Anticommuting sets for the transverse-field Ising model on a graph of six sites and seven bonds

Each site has a spin ½ with Pauli matrices X, Y, Z, and a string is a product of these. Enclose the lowest eigenvalue E₀ of
  (a) H = −Z₁Z₂ − Z₂Z₃ − Z₂Z₄ − Z₂Z₅ − Z₂Z₆ − Z₄Z₆ − Z₅Z₆ − 3X₁ − 3X₂ − 3X₃ − 3X₄ − 3X₅ − 3X₆
  (b) H = −3Z₁Z₂ − 3Z₂Z₃ − 2Z₂Z₄ − 2Z₂Z₅ − 3Z₂Z₆ − Z₄Z₆ − 2Z₅Z₆ − X₁ − 2X₂ − X₃ − X₄ − X₅ − 2X₆

Bounds are rounded outwards (lower ones down, upper ones up). Percentages come from the rounded numbers as printed.

(a) Giving each term its own lowest eigenvalue, E₀ ≥ −25. These terms anticommute:
  Z₁Z₂ with X₁, X₂
  Z₂Z₃ with X₂, X₃
  Z₂Z₄ with X₂, X₄
  Z₂Z₅ with X₂, X₅
  Z₂Z₆ with X₂, X₆
  Z₄Z₆ with X₄, X₆
  Z₅Z₆ with X₅, X₆
A sum Σ aP of mutually anticommuting strings squares to Σ a², so it is at least −√(Σ a²). Splitting the terms into such groups,
  −3X₁ − Z₁Z₂ ≥ −√(9 + 1) = −√10
  −3X₂ − Z₂Z₄ ≥ −√(9 + 1) = −√10
  −3X₃ − Z₂Z₃ ≥ −√(9 + 1) = −√10
  −3X₄ − Z₄Z₆ ≥ −√(9 + 1) = −√10
  −3X₅ − Z₂Z₅ ≥ −√(9 + 1) = −√10
  −3X₆ − Z₂Z₆ ≥ −√(9 + 1) = −√10
  −Z₅Z₆ ≥ −1
and E₀ ≥ −1 − 6√10 ≥ −19.9737.

Putting a = ⟨P⟩ gives Σ⟨P⟩² ≤ 1 on any such set. These inequalities can be added with weights, even where the sets overlap. The weighted sets
  5 × {Z₁Z₂, X₁}
  5 × {Z₂Z₃, X₃}
  3 × {Z₂Z₄, X₂}
  1 × {Z₂Z₄, X₄}
  2 × {Z₂Z₅, X₂}
  2 × {Z₂Z₅, X₅}
  4 × {Z₂Z₆, X₆}
  4 × {Z₄Z₆, X₄}
  3 × {Z₅Z₆, X₅}
  1 × {Z₅Z₆, X₆}
add up to 5⟨Z₁Z₂⟩² + 5⟨Z₂Z₃⟩² + 4⟨Z₂Z₄⟩² + 4⟨Z₂Z₅⟩² + 4⟨Z₂Z₆⟩² + 4⟨Z₄Z₆⟩² + 4⟨Z₅Z₆⟩² + 5⟨X₁⟩² + 5⟨X₂⟩² + 5⟨X₃⟩² + 5⟨X₄⟩² + 5⟨X₅⟩² + 5⟨X₆⟩² ≤ 30. By Cauchy–Schwarz, with each squared coupling divided by its coefficient in that sum,
  ⟨H⟩² ≤ 30·(1/5 + 1/5 + 1/4 + 1/4 + 1/4 + 1/4 + 1/4 + 9/5 + 9/5 + 9/5 + 9/5 + 9/5 + 9/5) = 747/2,
so E₀ ≥ −3√166/2 ≥ −19.3262.

For an upper bound, take these blocks side by side (unnormalized, with Z = 1 on ↑):
  |↑⟩ + |↓⟩ on site 1, with ⟨X₁⟩ = 1, ⟨Z₁⟩ = 0
  3|↑↑↑⟩ + 2|↑↑↓⟩ + 2|↑↓↑⟩ + 2|↑↓↓⟩ + 2|↓↑↑⟩ + 2|↓↑↓⟩ + 2|↓↓↑⟩ + 3|↓↓↓⟩ on sites 2, 5 and 6, with ⟨X₂⟩ = ⟨X₅⟩ = ⟨X₆⟩ = 20/21, ⟨Z₂⟩ = ⟨Z₆⟩ = 0, ⟨Z₂Z₅⟩ = ⟨Z₂Z₆⟩ = ⟨Z₅Z₆⟩ = 5/21
  |↑⟩ + |↓⟩ on site 3, with ⟨X₃⟩ = 1, ⟨Z₃⟩ = 0
  |↑⟩ + |↓⟩ on site 4, with ⟨X₄⟩ = 1, ⟨Z₄⟩ = 0
A term's mean is the product of its parts' means in the blocks. This gives ⟨H⟩ = −5/21 − 5/21 − 5/21 − 3 − 3·(20/21) − 3 − 3 − 3·(20/21) − 3·(20/21) = −128/7 ≤ −18.2857.

Hence −19.3262 ≤ E₀ ≤ −18.2857, a gap of 5.7% of the trial energy's depth below the spectrum's mean (at 0). Numerically (uncertified) E₀ ≈ −18.6941, so the lower bound has 61% of the slack. In the numerical ground state the sets have Σ⟨P⟩² ≈ 1.00, 1.00, 0.88, 0.97, 0.88, 0.97, 0.94, 0.97, 0.97, 0.92. Equality in the bound would need, among other things, ⟨Z₄Z₆⟩ ≈ 0.39, ⟨Z₅Z₆⟩ ≈ 0.39 and ⟨Z₂Z₄⟩ ≈ 0.39, where that state has 0.23, 0.23 and 0.23.

(b) Term by term, E₀ ≥ −24. Grouping the terms,
  −X₁ − 3Z₁Z₂ ≥ −√(1 + 9) = −√10
  −2X₂ − 3Z₂Z₆ ≥ −√(4 + 9) = −√13
  −X₃ − 3Z₂Z₃ ≥ −√(1 + 9) = −√10
  −X₄ − 2Z₂Z₄ ≥ −√(1 + 4) = −√5
  −X₅ − 2Z₂Z₅ ≥ −√(1 + 4) = −√5
  −2X₆ − 2Z₅Z₆ ≥ −√(4 + 4) = −2√2
  −Z₄Z₆ ≥ −1
and E₀ ≥ −1 − 2√2 − 2√5 − 2√10 − √13 ≥ −18.2307.

The weighted sets
  2 × {Z₁Z₂, X₁}
  1 × {Z₁Z₂, X₂}
  1 × {Z₂Z₃, X₂}
  2 × {Z₂Z₃, X₃}
  1 × {Z₂Z₄, X₂}
  1 × {Z₂Z₄, X₄}
  1 × {Z₂Z₅, X₂}
  1 × {Z₂Z₅, X₅}
  3 × {Z₂Z₆, X₆}
  1 × {Z₄Z₆, X₄}
  1 × {Z₅Z₆, X₅}
  1 × {Z₅Z₆, X₆}
add up to 3⟨Z₁Z₂⟩² + 3⟨Z₂Z₃⟩² + 2⟨Z₂Z₄⟩² + 2⟨Z₂Z₅⟩² + 3⟨Z₂Z₆⟩² + ⟨Z₄Z₆⟩² + 2⟨Z₅Z₆⟩² + 2⟨X₁⟩² + 4⟨X₂⟩² + 2⟨X₃⟩² + 2⟨X₄⟩² + 2⟨X₅⟩² + 4⟨X₆⟩² ≤ 16. By Cauchy–Schwarz,
  ⟨H⟩² ≤ 16·(9/3 + 9/3 + 4/2 + 4/2 + 9/3 + 1 + 4/2 + 1/2 + 4/4 + 1/2 + 1/2 + 1/2 + 4/4) = 320,
so E₀ ≥ −8√5 ≥ −17.8886.

For an upper bound, take these blocks side by side:
  |↑↓↓⟩ + |↓↑↓⟩ + |↓↓↑⟩ + 7|↓↓↓⟩ on sites 1, 2 and 3, with ⟨X₁⟩ = ⟨X₂⟩ = ⟨X₃⟩ = 7/26, ⟨Z₂⟩ = −25/26, ⟨Z₁Z₂⟩ = ⟨Z₂Z₃⟩ = 12/13
  |↑↓↓⟩ + |↓↑↓⟩ + |↓↓↑⟩ + 6|↓↓↓⟩ on sites 4, 5 and 6, with ⟨X₄⟩ = ⟨X₅⟩ = ⟨X₆⟩ = 4/13, ⟨Z₄⟩ = ⟨Z₅⟩ = ⟨Z₆⟩ = −37/39, ⟨Z₄Z₆⟩ = ⟨Z₅Z₆⟩ = 35/39
This gives ⟨H⟩ = −3·(12/13) − 3·(12/13) − 2·(−25/26)·(−37/39) − 2·(−25/26)·(−37/39) − 3·(−25/26)·(−37/39) − 35/39 − 2·(35/39) − 7/26 − 2·(7/26) − 7/26 − 4/13 − 4/13 − 2·(4/13) ≤ −16.9240.

Hence −17.8886 ≤ E₀ ≤ −16.9240, a gap of 5.7% of the trial energy's depth below the spectrum's mean (at 0). Numerically E₀ ≈ −17.1166, so the lower bound has 80% of the slack. In the ground state the sets have Σ⟨P⟩² ≈ 0.98, 0.90, 0.90, 0.98, 0.89, 0.98, 0.93, 0.97, 0.97, 0.91, 0.90, 0.94. Equality in the bound would need, among other things, ⟨X₂⟩ ≈ 0.45, ⟨X₆⟩ ≈ 0.45 and ⟨X₅⟩ ≈ 0.45, where that state has 0.17, 0.33 and 0.26.